Symmetry sectors of the spin-1/2 XXZ model on a trigonal bipyramid

The bonds ⟨ij⟩ are 1–2, 1–3, 1–4, 1–5, 2–3, 2–4, 2–5, 3–4, 3–5. H = Σ J [SᵢˣSⱼˣ + SᵢʸSⱼʸ + Δ SᵢᶻSⱼᶻ], in the sector whose total Sᶻ is N below its maximum. Enclose the lowest eigenvalue E₀, and find its symmetry, for
  (a) N = 2; J = 4; Δ = −1/2
  (b) N = 2; J = 4; Δ = 1
  (c) N = 2; J = 4; Δ = 0

The distance from E₀ to the levels of any other sector is rounded down.

(a) Split the 10 states by their signs under the site swap (1 2)(4 5) and the site swap (1 2). In a sector, the amplitudes of a few configurations fix the rest, and each row below gives Hψ at one of them.

Sector (+ +), on ↓↓↑↑↑, ↓↑↓↑↑, ↓↑↑↓↑, ↑↑↓↓↑, ↑↑↑↓↓: [[3/2, 4, 8, 0, 0], [2, 7/2, 4, 4, 0], [2, 2, 5/2, 2, 2], [0, 4, 4, 1/2, 2], [0, 0, 8, 4, 3/2]]. Its characteristic polynomial is x⁵ − (19/2)x⁴ − (93/2)x³ + (775/4)x² + (6457/16)x − 33147/32 = (x² + 2x − 29/4)(x³ − (23/2)x² − (65/4)x + 1143/8). At x = −3.66 − u, x³ − (23/2)x² − (65/4)x + 1143/8 is −(u³ + 22.48u² + 108.1168u + 0.727…), which has no zero for u ≥ 0. The lowest root is −1 − √33/2 ≈ −3.8723.

Sector (+ −), on ↓↑↑↓↑: one level, −3/2.

Sector (− +), on ↓↑↑↓↑, ↑↑↓↓↑: [[5/2, 2], [4, 1/2]]. Each diagonal entry, less the sizes of the rest of its row, gives the start of a Gershgorin disc: 1/2, −7/2. So no level is below −7/2.

Sector (− −), on ↓↑↓↑↑, ↓↑↑↓↑: [[−1/2, 4], [2, −3/2]]. Its polynomial is x² + 2x − 29/4. The lowest root is −1 − √33/2 ≈ −3.8723.

So E₀ = −1 − √33/2 ≈ −3.8723, in sectors (+ +) and (− −). Every level of the other sectors is at least 0.37 higher.

(b) Split the 10 states by their signs under the site swap (1 2)(4 5) and the site swap (1 2).

Sector (+ +), on ↓↓↑↑↑, ↓↑↓↑↑, ↓↑↑↓↑, ↑↑↓↓↑, ↑↑↑↓↓: [[−3, 4, 8, 0, 0], [2, −1, 4, 4, 0], [2, 2, 1, 2, 2], [0, 4, 4, −1, 2], [0, 0, 8, 4, −3]]. Its polynomial is x⁵ + 7x⁴ − 66x³ − 590x² − 959x − 441 = (x − 9)(x + 1)²(x + 7)². The lowest root is −7.

Sector (+ −), on ↓↑↑↓↑: one level, −3.

Sector (− +), on ↓↑↑↓↑, ↑↑↓↓↑: [[1, 2], [4, −1]]. Gershgorin's discs start at −1, −5. So no level is below −5.

Sector (− −), on ↓↑↓↑↑, ↓↑↑↓↑: [[−5, 4], [2, −3]]. Its polynomial is x² + 8x + 7 = (x + 1)(x + 7). The lowest root is −7.

So E₀ = −7, in sectors (+ +) and (− −). Every level of the other sectors is at least 2.00 higher.

(c) Split the 10 states by their signs under the site swap (1 2)(4 5) and the site swap (1 2).

Sector (+ +), on ↓↓↑↑↑, ↓↑↓↑↑, ↓↑↑↓↑, ↑↑↓↓↑, ↑↑↑↓↓: [[0, 4, 8, 0, 0], [2, 2, 4, 4, 0], [2, 2, 2, 2, 2], [0, 4, 4, 0, 2], [0, 0, 8, 4, 0]]. Its polynomial is x⁵ − 4x⁴ − 76x³ − 32x² + 544x − 384 = (x² + 4x − 4)(x³ − 8x² − 40x + 96). At x = −4.74 − u, x³ − 8x² − 40x + 96 is −(u³ + 22.22u² + 103.2428u + 0.637…). The lowest root is −2 − 2√2 ≈ −4.8284.

Sector (+ −), on ↓↑↑↓↑: one level, −2.

Sector (− +), on ↓↑↑↓↑, ↑↑↓↓↑: [[2, 2], [4, 0]]. Gershgorin's discs start at 0, −4. So no level is below −4.

Sector (− −), on ↓↑↓↑↑, ↓↑↑↓↑: [[−2, 4], [2, −2]]. Its polynomial is x² + 4x − 4. The lowest root is −2 − 2√2 ≈ −4.8284.

So E₀ = −2 − 2√2 ≈ −4.8284, in sectors (+ +) and (− −). Every level of the other sectors is at least 0.82 higher.